Order of two Bloch levels at T in an orthorhombic lattice with space group Pnma

A particle in the infinite continuum has H = −∇² + V, with

V = 1.5 C₁ − 1.5 C₂ − 2 C₃
C₁ = cos x cos z
C₂ = sin y sin z
C₃ = sin x sin y cos z

The coordinates are the phases bᵢ·r of the cell's reciprocal basis, so ∇² = ∂x² + 1.5∂y² + 2∂z², with energies in units of ħ²b₁²/2m. Reciprocal vectors G = (h, j, l) have integer entries, and |G|² = h² + 1.5j² + 2l².

At Bloch vector k = (0, 1/2, 1/2), sector A is odd under (x, y, z) → (−x + π, y + π, z + π) and (−x, −y, −z). Sector B is even under (−x, −y, −z), and odd under (−x + π, y + π, z + π). Bound their lowest levels, E_A and E_B, and Δ = E_B − E_A.

Bounds are rounded outwards (lower ones down, upper ones up), and each term in a sum's upper bound is rounded up. Percentages, and bounds on Δ for this V, come from the printed numbers.

Term by term V ≥ −(1.5×1 + 1.5×1 + 2×1) = −5, and subdividing the cell proves V ≥ v = −2.92.

Sector A has symmetrized waves of kinetic energy 0.875, 1.875, 1.875, …, of which ten are needed.

function | kinetic energy t | mean square
f₁ = sin(y/2 + z/2) | 0.875 | 1/2
f₂ = sin x cos(y/2 + z/2) | 1.875 | 1/4
f₃ = cos x sin(y/2 − z/2) | 1.875 | 1/4
f₄ = sin(3y/2 − z/2) | 3.875 | 1/2
f₅ = sin x cos(3y/2 − z/2) | 4.875 | 1/4
f₆ = sin(y/2 − 3z/2) | 4.875 | 1/2
f₇ = cos x sin(y/2 + 3z/2) | 5.875 | 1/4
f₈ = sin x cos(y/2 − 3z/2) | 5.875 | 1/4
f₉ = sin(3y/2 + 3z/2) | 7.875 | 1/2
f₁₀ = sin x cos(3y/2 + 3z/2) | 8.875 | 1/4

C₁f₁ = (1/2) f₃ + (1/2) f₇
C₂f₁ = (1/4) f₁ + (1/4) f₄ − (1/4) f₆ − (1/4) f₉
C₃f₁ = (1/4) f₂ − (1/4) f₅ + (1/4) f₈ − (1/4) f₁₀
Vf₁ = −0.375 f₁ − 0.5 f₂ + 0.75 f₃ − 0.375 f₄ + 0.5 f₅ + 0.375 f₆ + 0.75 f₇ − 0.5 f₈ + 0.375 f₉ + 0.5 f₁₀

So f₁ has energy θ = 0.875 − 0.375 = 0.5, and squared couplings (after normalization) w₂ = 0.5²/2 = 0.125, w₃ = 0.75²/2 = 0.28125, w₄ = 0.375² = 0.140625, w₅ = 0.5²/2 = 0.125, w₆ = 0.375² = 0.140625, w₇ = 0.75²/2 = 0.28125, w₈ = 0.5²/2 = 0.125, w₉ = 0.375² = 0.140625 and w₁₀ = 0.5²/2 = 0.125. W = V − v is nonnegative with mean 2.545 in f₁, so Cauchy–Schwarz gives W ≥ |Wf₁⟩⟨Wf₁|/⟨f₁, Wf₁⟩ (Aronszajn). This rank-one term lifts the lowest level of −∇² + v from −2.045 to at least E, for any E between that and the next level, −1.045, at which Σ w/(t + v − E) ≤ 2.545²/(E + 2.045) − 2.545. At E = −1.14 the left side is 0.40625/0.095 + 0.140625/2.095 + 0.265625/3.095 + 0.40625/4.095 + 0.140625/6.095 + 0.125/7.095 ≤ 4.277 + 0.068 + 0.086 + 0.100 + 0.024 + 0.018 = 4.573 and the right is at least 4.611, so E_A ≥ −1.14. V averages 0.375 in f₃, so f₁ + u f₃ has energy (0.5 + 0.75 u + 1.125 u²)/(1 + 0.5 u²), and u = −0.4 gives E_A ≤ 0.36.

Sector B starts at t = 0.875, 1.875, 1.875, …, of which ten are needed.

function | t | mean square
g₁ = cos(y/2 + z/2) | 0.875 | 1/2
g₂ = sin x sin(y/2 + z/2) | 1.875 | 1/4
g₃ = cos x cos(y/2 − z/2) | 1.875 | 1/4
g₄ = cos(3y/2 − z/2) | 3.875 | 1/2
g₅ = sin x sin(3y/2 − z/2) | 4.875 | 1/4
g₆ = cos(y/2 − 3z/2) | 4.875 | 1/2
g₇ = cos x cos(y/2 + 3z/2) | 5.875 | 1/4
g₈ = sin x sin(y/2 − 3z/2) | 5.875 | 1/4
g₉ = cos(3y/2 + 3z/2) | 7.875 | 1/2
g₁₀ = sin x sin(3y/2 + 3z/2) | 8.875 | 1/4

C₁g₁ = (1/2) g₃ + (1/2) g₇
C₂g₁ = −(1/4) g₁ + (1/4) g₄ + (1/4) g₆ − (1/4) g₉
C₃g₁ = (1/4) g₂ + (1/4) g₅ + (1/4) g₈ + (1/4) g₁₀
Vg₁ = 0.375 g₁ − 0.5 g₂ + 0.75 g₃ − 0.375 g₄ − 0.5 g₅ − 0.375 g₆ + 0.75 g₇ − 0.5 g₈ + 0.375 g₉ − 0.5 g₁₀

Here θ = 0.875 + 0.375 = 1.25, and w₂ = 0.5²/2 = 0.125, w₃ = 0.75²/2 = 0.28125, w₄ = 0.375² = 0.140625, w₅ = 0.5²/2 = 0.125, w₆ = 0.375² = 0.140625, w₇ = 0.75²/2 = 0.28125, w₈ = 0.5²/2 = 0.125, w₉ = 0.375² = 0.140625 and w₁₀ = 0.5²/2 = 0.125. Now W has mean 3.295, and E = −1.1 lies between −2.045 and −1.045. The sum is 0.40625/0.055 + 0.140625/2.055 + 0.265625/3.055 + 0.40625/4.055 + 0.140625/6.055 + 0.125/7.055 ≤ 7.387 + 0.069 + 0.087 + 0.101 + 0.024 + 0.018 = 7.686, against 3.295²/0.945 − 3.295 ≥ 8.193, so E_B ≥ −1.1. V averages −0.375 in g₃, so g₁ + u g₃ has energy (1.25 + 0.75 u + 0.75 u²)/(1 + 0.5 u²), and u = −1.1 gives E_B ≤ 0.84.

So far −1.46 ≤ Δ ≤ 1.98, which leaves the order open. Now let P project on a sector's n functions of least kinetic energy, listed above or not. Ritz's upper bound ignores the rest. Schur's lower bound keeps the couplings to them, but lowers V to −2.92 among them. Aronszajn's lowers W = V + 2.92 ≥ 0 to WP(PWP)⁻¹PW, and also bounds the second level, which Temple's inequality needs.

sector | n | Ritz (upper) | Schur | Aronszajn | Temple | (upper − best lower)/splitting | time
A | 1 | 0.50 | −1.32 | −1.14 | no bound | 417% | 4 ms
A | 3 | 0.30 | −0.15 | −0.09 | −1.21 | 99% | 3 ms
A | 9 | 0.22 | −0.04 | −0.01 | −0.35 | 59% | 4 ms
A | 21 | 0.0780 | 0.0740 | 0.0741 | 0.0542 | 0.99% | 6 ms
A | 48 | 0.07500 | 0.07476 | 0.07476 | 0.07274 | 0.061% | 10 ms
A | 115 | 0.07479551 | 0.07479482 | 0.07479483 | 0.07478334 | 0.00017% | 25 ms
B | 1 | 1.25 | −1.24 | −1.10 | no bound | 598% | 4 ms
B | 3 | 0.73 | 0.16 | 0.25 | −80.42 | 122% | 3 ms
B | 9 | 0.534 | 0.430 | 0.437 | −0.198 | 25% | 4 ms
B | 21 | 0.4754 | 0.4657 | 0.4662 | 0.3608 | 2.3% | 5 ms
B | 48 | 0.46789 | 0.46774 | 0.46774 | 0.46435 | 0.038% | 9 ms
B | 115 | 0.46776026 | 0.46775952 | 0.46775953 | 0.46773048 | 0.00019% | 24 ms

Hence 0.39296402 ≤ Δ ≤ 0.39296543, and A is lower. Among all the levels at this k (uncertified), E_A is shared by bands 1 and 2 and E_B is shared by bands 3 and 4.

First-order perturbation theory gives Δ = 0.75. Second order gives 0.5 − 0.40625/1 − 0.140625/3 − 0.265625/4 − 0.40625/5 − 0.140625/7 − 0.125/8 ≈ −0.136 for A, which is provably too low, by about 54% of |Δ|. For B it gives 1.25 − 0.40625/1 − 0.140625/3 − 0.265625/4 − 0.40625/5 − 0.140625/7 − 0.125/8 ≈ 0.614, which is provably too high, by about 37% of |Δ|.

With λV in place of V, second order predicts Δ ≈ 0.75 λ.

λ | predicted | certified Δ
−1 | −0.750 | [−0.393, −0.392]
0.25 | 0.188 | [0.177, 0.178]
0.5 | 0.375 | [0.306, 0.307]
1 | 0.750 | [0.392, 0.393]
2 | 1.50 | [0.326, 0.327]
4 | 3.00 | [0.152, 0.153]